A moment hierarchy for Cr₉ as a heptagonal bipyramid

All 9 sites are Cr³⁺ (s = 3/2). H = Σ J Sᵢ·Sⱼ over 21 bonds (model values, cm⁻¹):
J = 20 on the path 1–2–…–8, 1–7, 1–8, 1–9, 2–8, 2–9, 3–8, 3–9, 4–8, 4–9, 5–8, 5–9, 6–8, 6–9, 7–9
It has 262,144 states and 28 site symmetries. Enclose its ground-state energy E₀.

Bounds are rounded outwards (lower ones down, upper ones up). Gaps and percentages come from the printed bounds.

Luttinger–Tisza. As a matrix, J + diag(μ) ⪰ 0 for μ = 36.1 on {1…7} and 73.7 on {8,9}. Then H + ½Σ μSᵢ² is a sum of squares, and E₀ ≥ −½Σ μ s(s+1) = −½(7×36.1×3.75 + 2×73.7×3.75) ≥ −750.19. With s² instead, unentangled states have ⟨H⟩ ≥ −450.12.

Or split H into solvable pieces and their symmetry images, and add up the minima. S(A) sums the spins on the sites A:
  5 S(1,2,8)² ≥ 5×(1/2)×(3/2) = 3.75 [14 images]
Pairs in several pieces get their full J: 2×10 = 20 on 1–2, 1–8 (and pairs equivalent by symmetry). Subtract the squares' s(s+1) terms, 210×3.75 = 787.5. So E₀ ≥ 14×3.75 − 787.5 = −735. Luttinger–Tisza's optimum would make 5 S(1,2,8)² ≈ 2.7, below its minimum.

From above, couple spins of sizes a and b to c (a ⊗ b → c), step by step. In a coupled state Sᵢ acts as gᵢS(A) (projection theorem), with g = 1 at first. Joining A to B adds the energy K times the product S(A)·S(B), where K = Σ J gᵢgⱼ over the bonds between them:
  Align S(1,3,5) to 9/2: g = 1/3.
  Align S(2,4,6) to 9/2: g = 1/3.
  Align S(8,9) to 3: g = 1/2.
  S(1,3,5) with S(2,4,6), 9/2 ⊗ 9/2 → 4: product (20 − 24.75 − 24.75)/2 = −14.75, K = 5×20×(1/3)×(1/3) = 100/9, energy −1475/9; g scales by 1/2 and 1/2.
  S(1…6) with S₇, 4 ⊗ 3/2 → 11/2: product (35.75 − 20 − 3.75)/2 = 6, K = 2×20×(1/6) = 20/3, energy 40; g scales by (20 + 6)/35.75 = 8/11 and 3/11.
  S(1…7) with S(8,9), 11/2 ⊗ 3 → 5/2: product (8.75 − 35.75 − 12)/2 = −19.5, K = 12×20×(4/33)×(1/2) + 2×20×(3/11)×(1/2) = 20, energy −390.
So E₀ ≤ −1475/9 + 40 − 390 = −4625/9, with S = 5/2.

Matrix-product states of spin 3/2 keeping 10, 30 and 59 multiplets (2 s) certify E₀ ≤ −541.47, −553.72 and −554.06. From below, minimize ⟨H⟩ over moments that obey ⟨O†O⟩ ≥ 0 for O in a growing span of operators, and two commutator conditions that any ground state meets. Quadratics are Sᵢ·Sⱼ, Sᵢ×Sⱼ and the symmetric traceless tensors SᵢᵃSⱼᵇ (also with i = j). Gaps are relative to the best trial energy, −554.06:
  the identity and the 9 spins, which is Luttinger–Tisza with the best μ (5 moments, <0.1 s): E₀ ≥ −749.19, gap 35%
  + quadratics on the 21 bonds (41 moments, <0.1 s): E₀ ≥ −597.04, gap 7.8%
  + quadratics on all 36 pairs (54 moments, 0.1 s): E₀ ≥ −575.55, gap 3.9%
  + ⟨[H, Sᵢ·Sⱼ×Sₖ]⟩ = 0 (54 moments, <0.1 s): E₀ ≥ −575.41, gap 3.9%
  + ⟨[O†, [H, O]]⟩ ≥ 0 (54 moments, 0.3 s): E₀ ≥ −571.97, gap 3.2%
  + Sᵢ(Sⱼ·Sₖ) and Sᵢ·Sⱼ×Sₖ on connected sites (348 moments, 0.8 s): E₀ ≥ −561.03, gap 1.3%
So −62.337 ≤ E₀/9 ≤ −61.562. Entanglement gains at least −450.12 + 554.06 = 103.94 cm⁻¹, and the enclosure's width, 6.97, is 6.7% of that.

The quadratics gain 173.64 in reaching −575.55. That bound falls to −600.06 (14% of the gain lost) without Sᵢ·Sⱼ, falls to −704.17 (74% of the gain lost) without Sᵢ×Sⱼ and falls to −575.72 (under 1% of the gain lost) without the tensors.

Uncertified mean ⟨Sᵢ·Sⱼ⟩ in the last relaxation (trial state in brackets):
  distance 1: −1.58 (−1.60) on 7 pairs like 1–2, −1.21 (−1.18) on 14 pairs like 1–8
  distance 2: 1.51 (1.45) on 7 pairs like 1–3, 0.09 (0.04) on 7 pairs like 1–4, 2.25 (2.25) on 8–9
The pieces' gap of 33% arises as the trial state's unrounded correlations give 5 S(1,2,8)² ≈ 17 against 3.75.

With ⟨H⟩ at most the trial energy, quadratics and commutators certify that in any ground state ⟨Sᵢ·Sⱼ⟩, averaged over the 14 pairs like 1–8, is in [−1.59, −0.85], out of [−3.75, 2.25]. Likewise S(S+1) ≤ 15.1, so the total spin is at most 5/2.